The Neumann gap of a polyomino of 24 squares

· · · A · · · ·
· B C D E · F ·
· · G H I J K ·
· · L · M N O P
· Q R S T · · ·
U V · · · · · ·
W X · · · · · ·

With ∂ψ/∂n = 0 on the boundary of these 24 unit squares, the continuum −∇² has λ₁ = 0. Bound λ₂. Where does the comparison with a graph lose?

Bounds are rounded outwards (lower ones down, upper ones up). Widths come from the printed bounds.

Let m be the mean of ψ on a square. Over adjacent pairs, Σ(m − m′)² ≤ ∫|∇ψ|², and the variance within the squares is at most ∫|∇ψ|²/π². Adding the variances between and within them gives 1/λ₂ ≤ 1/a + 1/π², where a is the gap of the squares' graph Laplacian.

Dropping DH, EI, MN, MT, NO and WX leaves a tree. Join every pair of squares by its path. By Cauchy–Schwarz, 24/a is at most the largest total length of the paths through one link.

link | smaller side | sizes | each side's summed distances to it | total length
GH | FHIJKMNOP | 9, 15 | 24, 44 | 9×15 + 15×24 + 9×44 = 891
GL | LQRSTUVWX | 9, 15 | 24, 44 | 9×15 + 15×24 + 9×44 = 891
HI | FIJKMNOP | 8, 16 | 16, 59 | 8×16 + 16×16 + 8×59 = 856
LR | QRSTUVWX | 8, 16 | 16, 59 | 8×16 + 16×16 + 8×59 = 856
IJ | FJKNOP | 6, 18 | 9, 76 | 6×18 + 18×9 + 6×76 = 726
QR | QUVWX | 5, 19 | 8, 78 | 5×19 + 19×8 + 5×78 = 637
QV | UVWX | 4, 20 | 4, 97 | 4×20 + 20×4 + 4×97 = 548
JK | FKOP | 4, 20 | 4, 95 | 4×20 + 20×4 + 4×95 = 540
CG | ABCDE | 5, 19 | 6, 66 | 5×19 + 19×6 + 5×66 = 539
CD | ADE | 3, 21 | 2, 86 | 3×21 + 21×2 + 3×86 = 363
UV | UW | 2, 22 | 1, 118 | 2×22 + 22×1 + 2×118 = 302
KO | OP | 2, 22 | 1, 116 | 2×22 + 22×1 + 2×116 = 298
RS | ST | 2, 22 | 1, 88 | 2×22 + 22×1 + 2×88 = 242
UW | W | 1, 23 | 0, 140 | 23 + 140 = 163
OP | P | 1, 23 | 0, 138 | 23 + 138 = 161
VX | X | 1, 23 | 0, 120 | 23 + 120 = 143
FK | F | 1, 23 | 0, 118 | 23 + 118 = 141
ST | T | 1, 23 | 0, 110 | 23 + 110 = 133
AD | A | 1, 23 | 0, 108 | 23 + 108 = 131
DE | E | 1, 23 | 0, 108 | 23 + 108 = 131
JN | N | 1, 23 | 0, 102 | 23 + 102 = 125
BC | B | 1, 23 | 0, 90 | 23 + 90 = 113
IM | M | 1, 23 | 0, 90 | 23 + 90 = 113

So a ≥ 8/297 and λ₂ ≥ 0.0268. The full Laplacian has the diagonal (1, 1, 3, 4, 2, 1, 3, 3, 4, 3, 3, 2, 3, 3, 3, 1, 2, 3, 2, 2, 2, 3, 2, 2). With 0.0751 taken off it, the pivots are 0.925, 0.925, 1.84, 2.30, 1.49, 0.925, 2.22, 1.60, 2.04, 2.44, 1.43, 1.05, 2.19, 1.59, 0.976, −0.099, 1.92, 2.93, 1.58, 3.20, 1.92, 1.74, 1.25, 0.00038. Only P's is negative, so a > 0.0751 and λ₂ ≥ 0.0745. From above, try a bilinear ψ with these corner values:

  ·   ·   ·  −6  −6   ·   ·   ·   ·
  ·  −4  −4  −5  −6  −6 −11 −11   ·
  ·  −4  −4  −4  −5  −7 −10 −11   ·
  ·   ·   0  −1  −5  −7  −9 −11 −12
  ·  13   8   4  −2  −5  −9 −11 −12
 21  17  13   4  −1  −3   ·   ·   ·
 21  21  20   ·   ·   ·   ·   ·   ·
 22  22  22   ·   ·   ·   ·   ·   ·

Summed from A to X, ∫|∇ψ|² = (4 + 0 + 4 + 12 + 10 + 4 + 76 + 60 + 24 + 40 + 16 + 300 + 76 + 64 + 24 + 6 + 244 + 316 + 184 + 52 + 64 + 228 + 6 + 16)/6 = 305, ∫ψ² = (1192 + 576 + 652 + 906 + 1300 + 4162 + 220 + 534 + 1308 + 2470 + 3790 + 420 + 850 + 2056 + 3612 + 4764 + 5974 + 2044 + 148 + 298 + 14428 + 11454 + 16644 + 16264)/36 = 5337/2 and ∫ψ = 7/4. Without its mean, ψ gives λ₂ ≤ 0.115. On triangles of diameter h, Crouzeix–Raviart elements with Liu's correction, and conforming linear ones, give these lower and upper bounds:

h | edges | lower | upper | width/upper | time
1 | 163 | 0.086 | 0.115 | 25% | 10 ms
1/2 | 614 | 0.093 | 0.105 | 11% | 30 ms
1/4 | 2380 | 0.0964 | 0.1011 | 4.6% | 60 ms
1/8 | 9368 | 0.0977 | 0.0996 | 1.9% | 0.5 s (also bounding λ₃ to λ₆)

Test each step on an accurate normalized trial state, of energy 0.09865 (uncertified). Its Σ(m − m′)² is 0.07712, which is 78% of that energy. Its means carry 99.3% of the norm, and their Rayleigh quotient on the graph is 0.0777, against a ≈ 0.0752. The largest jumps in m are 0.12 at QR, 0.10 at QV, 0.098 at RS and 0.088 at GL.